Lowest level of a polyomino of 19 squares with free, attractive and repulsive walls

· · · A · · · · ·
B C D E F · G H I
J K L M N O P Q ·
· · · R S · · · ·

In the union of these 19 unit squares, a particle has the energy ∫|∇ψ|² + ∮αψ², so that ∂ψ/∂n + αψ = 0 on the boundary. Here α = 1 along the bottom of OPQ; α = −2 along the bottom of JKL, the left of G and the top of GHI; and α = 0 (free, or Neumann) on every other wall. Bound the lowest eigenvalue λ, in the continuum, and decide its sign. How does λ respond to a change of one wall?

Bounds are rounded outwards (lower ones down, upper ones up). Gaps come from the printed numbers.

A constant ψ gives λ ≤ (1×3 − 2×7)/19 = −11/19. Along a straight run of squares, the energy per unit probability is at least the lowest level of an interval with the same length and end coefficients.

direction | runs | length | α at the ends | level ≥
along x | A | 1 | 0, 0 | 0
along x | BCDEF | 5 | 0, 0 | 0
along x | GHI | 3 | −2, 0 | −4.001
along x | JKLMNOPQ | 8 | 0, 0 | 0
along x | RS | 2 | 0, 0 | 0
along y | AEMR | 4 | 0, 0 | 0
along y | BJ, CK, DL | 2 | −2, 0 | −4.006
along y | FNS | 3 | 0, 0 | 0
along y | GP, HQ | 2 | −2, 1 | −4.002
along y | I | 1 | −2, 0 | −4.266
along y | O | 1 | 0, 1 | 0.740

No square's two runs are cheaper than I's, so slicing gives λ ≥ −8.267.

From above, try a piecewise bilinear ψ with these corner values:

 ·  ·  ·  0  0  ·  ·  ·  ·  ·
 0  0  0  0  0  0 18  2  0  0
 0  0  0  0  0  0  1  0  0  0
 0  0  0  0  0  0  0  0  0  ·
 ·  ·  ·  0  0  0  ·  ·  ·  ·

Summed over A to S, ∫|∇ψ|² = (0 + 0 + 0 + 0 + 0 + 0 + 1200 + 16 + 0 + 0 + 0 + 0 + 0 + 0 + 4 + 4 + 0 + 0 + 0)/6 = 204 and ∫ψ² = (0 + 0 + 0 + 0 + 0 + 0 + 1536 + 16 + 0 + 0 + 0 + 0 + 0 + 0 + 4 + 4 + 0 + 0 + 0)/36 = 130/3. The integral of ψ² is 237 where α = −2 and 0 where α = 1. So λ ≤ −81/13 ≤ −6.230.

Hersch's method gives each shared edge its own number p, and adds p∫ψ² over that edge to the energy on one side and −p∫ψ² on the other, which changes nothing in total. Each square then separates into intervals with these Robin coefficients at their ends (α at walls), and λ is at least the lowest square's level. The table gives each interval's two coefficients and its ground state, with rounded constants and coordinates measured within the square, and adds up the exact levels, each rounded down.

square | x ends: ground state | y ends: ground state | level ≥
A | (0, 0): 1 | (−2.7, 0): cosh(2.72(1−y)) | −7.417
B | (0, −2): cosh(2.07x) | (−1.8, 0): cosh(1.88(1−y)) | −4.266 − 3.554 = −7.820
C | (2, −2.5): cosh(2.50x + 1.1) | (−1.1, 0): cosh(1.28(1−y)) | −6.269 − 1.647 = −7.916
D | (2.5, −2.8): cosh(2.80x + 1.4) | (0.1, 0): cos(0.311(1−y)) | −7.847 + 0.096 = −7.751
E | (2.8, −3.1): cosh(3.10x + 1.5) | (0.6, 2.7): sin(1.46(1−y) + 0.50) | −9.614 + 2.141 = −7.473
F | (3.1, 0): cos(1.20(1−x)) | (−3, 0): cosh(3.01(1−y)) | 1.442 − 9.088 = −7.646
G | (−2, 1.9): cosh(2.00(1−x) + 1.8) | (3.3, −2): sinh(1.98y + 0.69) | −4.008 − 3.925 = −7.933
H | (−1.9, 1.8): cosh(1.90(1−x) + 1.8) | (1.3, −2): cosh(2.02y + 0.77) | −3.619 − 4.062 = −7.681
I | (−1.8, 0): cosh(1.88(1−x)) | (0, −2): cosh(2.07y) | −3.554 − 4.266 = −7.820
J | (0, −1.9): cosh(1.97x) | (−2, 1.8): cosh(2.00(1−y) + 1.5) | −3.900 − 4.016 = −7.916
K | (1.9, −1.9): exp(1.9x) | (−2, 1.1): cosh(2.02(1−y) + 0.61) | −3.610 − 4.084 = −7.694
L | (1.9, −1.9): exp(1.9x) | (−2, −0.1): cosh(2.07(1−y) − 0.048) | −3.610 − 4.290 = −7.900
M | (1.9, −2.5): cosh(2.50x + 0.99) | (−0.5, −0.6): cosh(1.10y − 0.49) | −6.273 − 1.213 = −7.486
N | (2.5, −3.4): cosh(3.40x + 0.94) | (3, 3): sin(1.98y + 0.58) | −11.568 + 3.906 = −7.662
O | (3.4, −2.9): sinh(2.90x + 1.3) | (1, 0): cos(0.860(1−y)) | −8.402 + 0.740 = −7.662
P | (2.9, 2.4): sin(1.89x + 0.58) | (1, −3.3): cosh(3.30y + 0.31) | 3.589 − 10.922 = −7.333
Q | (−2.4, 0): cosh(2.44(1−x)) | (1, −1.3): cosh(1.33y + 0.98) | −5.939 − 1.759 = −7.698
R | (0, −2.8): cosh(2.82x) | (0, 0.5): cos(0.653y) | −7.953 + 0.426 = −7.527
S | (2.8, 0): cos(1.17(1−x)) | (0, −3): cosh(3.01y) | 1.377 − 9.088 = −7.711

Hence λ ≥ −7.933, set by G. Subdividing tightens this. Each row below uses the optimal p on its grid for the lower bound, and Rayleigh–Ritz with piecewise biquadratic functions for the upper one. The best trial state's kinetic energy is 8.35. Graded parts grow as 1:3:5:… from both ends.

parts per side | numbers p | functions | lower | upper | gap/kinetic energy | time
1 | 24 | 105 | −7.924 | −7.735 | 2.3% | 10 ms
2 equal | 124 | 361 | −7.909 | −7.867 | 0.50% | 30 ms
4 graded | 552 | 1329 | −7.8938 | −7.8837 | 0.12% | 70 ms
8 graded | 2320 | 5089 | −7.8892 | −7.8869 | 0.028% | 0.3 s
16 graded | 9504 | 19905 | −7.88782 | −7.88725 | 0.0068% | 1.2 s

The attraction pulls λ below zero, which the constant trial state is the first to prove.

With a single wall changed, the same two methods give these enclosures of λ, for seven of the 18 walls.

wall | α | lower | upper
bottom of OPQ | 1 → 0 | −7.889 | −7.887
left of G | −2 → 0 | −4.086 | −4.085
top of GHI | −2 → 0 | −3.779 | −3.777
bottom of JKL | −2 → 0 | −7.889 | −7.887
top of O | 0 → ∞ | −7.853 | −7.839
left of A | 0 → ∞ | −7.889 | −7.887
top of A | 0 → ∞ | −7.889 | −7.887